Superlattice of three kinds of layer, with ε₁, ε₂, ε₃, ε₄, ε₅, ε₆, ε₇ and ε₈

An infinite stack has layers of kinds A, B and C. A bracket is 1 if the layers that end at i match it, forwards or backwards, and 0 otherwise, where a dot matches any layer. The energy is the sum over i of w = ε₁[B] + ε₂[C] + ε₃[AB] + ε₄[AC] + ε₅[BC] + ε₆[A.A] + ε₇[ABC] + ε₈[B.B]. Bound the least energy per layer, E₀, over all sequences, for (ε₁, ε₂, ε₃, ε₄, ε₅, ε₆, ε₇, ε₈) = (3, −2, −3, 2, −2, 1, −2, 1), (−2, 1, 1, −1, −1, 1, −1, 2) and (−1, −4, 4, 2, −2, −2, 2, 3).

A sequence is a walk v → v′ on 9 states, the last two symbols, and w(x) is the cost of appending x. For any function u, u(v′) − u(v) telescopes, so E₀ ≥ min [w + u(v′) − u(v)] over all steps. Any cycle's mean cost is an upper bound, and the best u reaches the minimum mean cycle.

For (3, −2, −3, 2, −2, 1, −2, 1), no step is cheaper than appending C to AB, so E₀ ≥ −2 − 2 − 2 = −6. Let fₖ(v) = min [w + fₖ₋₁(v′)], with f₀ = 0, be the least cost of k steps from v.

v | w(A) | w(B) | w(C) | f₁ | f₂ | f₃ | f₄
AA | 1 | 0 | 0 | 0 | −6 | −8 | −10
AB | −2 | 3 | −6 | −6 | −8 | −10 | −12
AC | 3 | 1 | −2 | −2 | −4 | −6 | −9
BA | 0 | 1 | 0 | 0 | −5 | −7 | −9
BB | −3 | 4 | −4 | −4 | −6 | −8 | −10
BC | 2 | 2 | −2 | −2 | −4 | −6 | −8
CA | 0 | 0 | 0 | 0 | −6 | −8 | −10
CB | −5 | 3 | −4 | −5 | −6 | −10 | −12
CC | 2 | 1 | −2 | −2 | −4 | −6 | −9

Cutting the walk into free pieces of k steps gives E₀ ≥ min fₖ/k = −6, −4, −10/3, −3. Karp's algorithm finds the cycle (ABCCB), which gives E₀ ≤ −11/5, leaving gaps of 61%, 29%, 18%, 13%. Gaps are relative to the full range of the energy per layer, from the minimum to the maximum mean cycle, 31/5. Take u = min [fₖ + (11/5)k] over k = 0 to 4. Then no excess Δ = w + u(v′) − u(v) + 11/5 is negative:

v | u | Δ(A) | Δ(B) | Δ(C)
AA | −8/5 | 16/5 | 0 | 18/5
AB | −19/5 | 17/5 | 36/5 | 0
AC | −1/5 | 19/5 | 0 | 1/5
BA | −3/5 | 6/5 | 0 | 13/5
BB | −9/5 | 2/5 | 31/5 | 0
BC | 0 | 13/5 | 4/5 | 0
CA | −8/5 | 11/5 | 0 | 18/5
CB | −17/5 | 0 | 34/5 | 8/5
CC | −1/5 | 14/5 | 0 | 1/5

Δ vanishes along CB → BA → AB → BC → CC → CB, which repeats (ABCCB), so E₀ = (2ε₁ + 2ε₂ + 2ε₃ + 2ε₅ + 2ε₇ + ε₈)/5 = −11/5. No other cycle ties. A cheapest fault, …(ABCCB) ABCCCB (ABCCB)…, pays 1/5 on CC → CC. Now vary ε₂ alone. As E₀ is concave, certificates at the crossings and limits (not shown) prove the whole table.

a ground state | E₀ | range
(C) | ε₂ | ε₂ ≤ −7/3
(ABCCB) | (2ε₂ − 7)/5 | −7/3 ≤ ε₂ ≤ −2/3
(ABCB) | (ε₂ − 6)/4 | −2/3 ≤ ε₂ ≤ 2
(AABCB) | (ε₂ − 7)/5 | 2 ≤ ε₂ ≤ 11/3
(AAB) | −2/3 | ε₂ ≥ 11/3

For (−2, 1, 1, −1, −1, 1, −1, 2), no step is cheaper than appending B to AC, so E₀ ≥ −2 − 1 = −3.

v | w(A) | w(B) | w(C) | f₁ | f₂ | f₃ | f₄ | f₅
AA | 1 | −1 | 0 | −1 | −3 | −5 | −5 | −6
AB | 2 | −2 | −1 | −2 | −2 | −4 | −5 | −7
AC | 0 | −3 | 1 | −3 | −5 | −5 | −6 | −8
BA | 0 | 1 | 0 | 0 | −3 | −5 | −5 | −6
BB | 1 | 0 | 0 | 0 | −1 | −3 | −4 | −6
BC | −1 | −1 | 1 | −1 | −3 | −4 | −6 | −6
CA | 0 | −1 | 0 | −1 | −3 | −5 | −5 | −6
CB | 0 | −2 | 0 | −2 | −2 | −3 | −5 | −6
CC | −1 | −3 | 1 | −3 | −5 | −5 | −6 | −8

So E₀ ≥ min fₖ/k = −3, −5/2, −5/3, −3/2, −8/5. Karp's algorithm finds the cycle (ACBBC), which gives E₀ ≤ −6/5, leaving gaps of 67%, 48%, 17%, 11%, 15%. Gaps are relative to the full range, 27/10. Take u = min [fₖ + (6/5)k] over k = 0 to 5. Then no excess Δ = w + u(v′) − u(v) + 6/5 is negative:

v | u | Δ(A) | Δ(B) | Δ(C)
AA | −7/5 | 11/5 | 3/5 | 0
AB | −1 | 14/5 | 1/5 | 0
AC | −13/5 | 12/5 | 0 | 11/5
BA | −7/5 | 6/5 | 13/5 | 0
BB | 0 | 4/5 | 6/5 | 0
BC | −6/5 | 0 | 3/5 | 4/5
CA | −7/5 | 6/5 | 3/5 | 0
CB | −4/5 | 3/5 | 0 | 4/5
CC | −13/5 | 7/5 | 0 | 11/5

Δ vanishes along BC → CA → AC → CB → BB → BC, which repeats (ACBBC), so E₀ = (2ε₁ + 2ε₂ + 2ε₄ + 2ε₅)/5 = −6/5. No other cycle ties. A cheapest fault, …(ACBBC) ABC (ACBBC)…, pays 3/5 on CA → AB. Now vary ε₅ alone.

a ground state | E₀ | range
(BC) | (1 + 2ε₅)/2 | ε₅ ≤ −5/2
(BBC) | (2ε₅ − 1)/3 | −5/2 ≤ ε₅ ≤ −7/4
(ACBBC) | (2ε₅ − 4)/5 | −7/4 ≤ ε₅ ≤ 1/3
(ABBC) | (ε₅ − 3)/4 | 1/3 ≤ ε₅ ≤ 1
(AABB) | −1/2 | ε₅ ≥ 1

For (−1, −4, 4, 2, −2, −2, 2, 3), no step is cheaper than appending C to BB, so E₀ ≥ −4 − 2 = −6.

v | w(A) | w(B) | w(C) | f₁ | f₂ | f₃ | f₄
AA | −2 | 3 | −2 | −2 | −6 | −11 | −15
AB | 2 | −1 | −4 | −4 | −8 | −12 | −17
AC | 0 | −3 | −4 | −4 | −9 | −13 | −17
BA | 0 | 6 | −2 | −2 | −6 | −11 | −15
BB | 4 | 2 | −6 | −6 | −10 | −14 | −19
BC | 2 | 0 | −4 | −4 | −8 | −13 | −17
CA | 0 | 3 | −2 | −2 | −6 | −11 | −15
CB | 6 | −1 | −6 | −6 | −10 | −14 | −19
CC | 2 | −3 | −4 | −4 | −9 | −13 | −17

So E₀ ≥ min fₖ/k = −6, −5, −14/3, −19/4. Karp's algorithm finds the cycle (BCC), which gives E₀ ≤ −13/3, leaving gaps of 20%, 8.0%, 4.0%, 5.0%. Gaps are relative to the full range, 25/3. Take u = min [fₖ + (13/3)k] over k = 0 to 4. Then no excess Δ = w + u(v′) − u(v) + 13/3 is negative:

v | u | Δ(A) | Δ(B) | Δ(C)
AA | 0 | 7/3 | 22/3 | 2
AB | 0 | 19/3 | 5/3 | 1/3
AC | −1/3 | 14/3 | 0 | 1/3
BA | 0 | 13/3 | 31/3 | 2
BB | −5/3 | 10 | 19/3 | 0
BC | 0 | 19/3 | 8/3 | 0
CA | 0 | 13/3 | 22/3 | 2
CB | −5/3 | 12 | 10/3 | 0
CC | −1/3 | 20/3 | 0 | 1/3

Δ vanishes along CC → CB → BC → CC, which repeats (BCC), so E₀ = (ε₁ + 2ε₂ + 2ε₅)/3 = −13/3. No other cycle ties. A cheapest fault, …(BCC) C (BCC)…, pays 1/3 on CC → CC. Now vary ε₈ alone.

a ground state | E₀ | range
(B) | ε₈ − 1 | ε₈ ≤ −7
(BC) | (ε₈ − 9)/2 | −7 ≤ ε₈ ≤ 1/3
(BCC) | −13/3 | ε₈ ≥ 1/3